Concavity in a coupling for the transverse-field Ising model on the complete bipartite graph of 2 + 3 sites

The bonds ⟨ij⟩ are 1–3, 1–4, 1–5, 2–3, 2–4, 2–5. With Pauli matrices, H = Σ J ZᵢZⱼ − Σ h Xᵢ. Bound the lowest eigenvalue E(h) over the whole range given, and at its midpoint the ground-state mean O of dH/dh, which is −Σ Xᵢ.
  (a) J = −1; 1 ≤ h ≤ 5
  (b) J = 1; 1 ≤ h ≤ 3
  (c) J = 1; 2 ≤ h ≤ 4

Bounds are rounded outwards (lower ones down, upper ones up). Percentages come from the rounded numbers as printed.

(a) No off-diagonal element is positive, so by Perron–Frobenius some ground state is nonnegative and has every symmetry. Up to the site permutations (3 4 5), (1 2) and (3 4), and flipping all spins, the amplitudes (with their weights) are ψ₁ on ↑↑↑↑↑ (2), ψ₂ on ↓↑↑↑↑ (4), ψ₃ on ↑↑↓↑↑ (6), ψ₄ on ↓↓↑↑↑ (2), ψ₅ on ↓↑↓↑↑ (12), ψ₆ on ↑↑↓↓↑ (6). The weight w counts the configurations that share an amplitude. H is symmetric for the squared norm Σ wψ², and ⟨H⟩ = Σ wψ(Hψ)/Σ wψ². On the amplitudes, H acts as
  (Hψ)₁ = −6ψ₁ − 2hψ₂ − 3hψ₃
  (Hψ)₂ = −hψ₁ − hψ₄ − 3hψ₅
  (Hψ)₃ = −hψ₁ − 2ψ₃ − 2hψ₅ − 2hψ₆
  (Hψ)₄ = −2hψ₂ + 6ψ₄ − 3hψ₆
  (Hψ)₅ = −hψ₂ − hψ₃ − 2hψ₅ − hψ₆
  (Hψ)₆ = −2hψ₃ − hψ₄ − 2hψ₅ + 2ψ₆

For any positive ψ, the lowest level is a weighted average of the entry-by-entry ratios Hψ/ψ, as the overlap of ψ with that nonnegative ground state shows. So the least ratio is a lower bound (Barta). Barta's bound at the two ends:
  at h = 1, ψ = (56, 11, 15, 3, 6, 5) gives Hψ = (−403, −77, −108, −19, −43, −35) and E ≥ −36/5 = −7.2
  at h = 5, ψ = (56, 41, 45, 31, 40, 37) gives Hψ = (−1421, −1035, −1140, −779, −1015, −931) and E ≥ −203/8 ≥ −25.38
A minimum of linear functions is concave, so in between E lies above the chord through these bounds: E ≥ −2.655 − 4.545h.

The trial state (14, 8, 10, 5, 8, 7) gives
  E ≤ [−2352 − 1200 + 300 + 588 + (−1288 − 1376 − 2640 − 370 − 3936 − 1722)h]/(392 + 256 + 600 + 50 + 768 + 294) = (−2664 − 11332h)/2360,
so −16.290 ≤ E(3) ≤ −15.53. The midpoint's ground state is a trial state at both ends, so E(midpoint ± s) ≤ E(midpoint) ± sO. Thus (−25.38 + 15.53)/2 ≤ O ≤ (−15.53 + 7.2)/2, or −4.925 ≤ O ≤ −4.165. Numerically (uncertified) E(3) ≈ −15.542 and O ≈ −4.791, so the range is 16% of |O|.

(b) Now
  (Hψ)₁ = 6ψ₁ − 2hψ₂ − 3hψ₃
  (Hψ)₂ = −hψ₁ − hψ₄ − 3hψ₅
  (Hψ)₃ = −hψ₁ + 2ψ₃ − 2hψ₅ − 2hψ₆
  (Hψ)₄ = −2hψ₂ − 6ψ₄ − 3hψ₆
  (Hψ)₅ = −hψ₂ − hψ₃ − 2hψ₅ − hψ₆
  (Hψ)₆ = −2hψ₃ − hψ₄ − 2hψ₅ − 2ψ₆

Barta's bound at the two ends:
  at h = 1, ψ = (3, 11, 5, 56, 6, 15) gives Hψ = (−19, −77, −35, −403, −43, −108) and E ≥ −36/5 = −7.2
  at h = 3, ψ = (17, 27, 22, 46, 25, 31) gives Hψ = (−258, −414, −343, −717, −390, −482) and E ≥ −78/5 = −15.6
The chord gives E ≥ −3 − 4.2h.

The trial state (3, 6, 4, 14, 5, 7) gives
  E ≤ [108 + 192 − 2352 − 588 + (−144 − 768 − 648 − 924 − 1620 − 1344)h]/(18 + 144 + 96 + 392 + 300 + 294) = (−2640 − 5448h)/1244,
so −11.400 ≤ E(2) ≤ −10.88. The ends then give (−15.6 + 10.88) ≤ O ≤ (−10.88 + 7.2), or −4.720 ≤ O ≤ −3.680. Numerically E(2) ≈ −10.889 and O ≈ −4.426, so the range is 23% of |O|.

(c) Now
  (Hψ)₁ = 6ψ₁ − 2hψ₂ − 3hψ₃
  (Hψ)₂ = −hψ₁ − hψ₄ − 3hψ₅
  (Hψ)₃ = −hψ₁ + 2ψ₃ − 2hψ₅ − 2hψ₆
  (Hψ)₄ = −2hψ₂ − 6ψ₄ − 3hψ₆
  (Hψ)₅ = −hψ₂ − hψ₃ − 2hψ₅ − hψ₆
  (Hψ)₆ = −2hψ₃ − hψ₄ − 2hψ₅ − 2ψ₆

Barta's bound at the two ends:
  at h = 2, ψ = (12, 23, 17, 54, 20, 29) gives Hψ = (−122, −252, −186, −590, −218, −314) and E ≥ −252/23 ≥ −10.96
  at h = 4, ψ = (24, 33, 29, 49, 32, 37) gives Hψ = (−468, −676, −590, −1002, −652, −758) and E ≥ −758/37 ≥ −20.49
The chord gives E ≥ −1.43 − 4.765h.

The trial state (5, 8, 7, 14, 8, 10) gives
  E ≤ [300 + 588 − 2352 − 1200 + (−370 − 1376 − 1722 − 1288 − 3936 − 2640)h]/(50 + 256 + 294 + 392 + 768 + 600) = (−2664 − 11332h)/2360,
so −15.725 ≤ E(3) ≤ −15.53. The ends then give (−20.49 + 15.53) ≤ O ≤ (−15.53 + 10.96), or −4.960 ≤ O ≤ −4.570. Numerically E(3) ≈ −15.542 and O ≈ −4.791, so the range is 8.1% of |O|.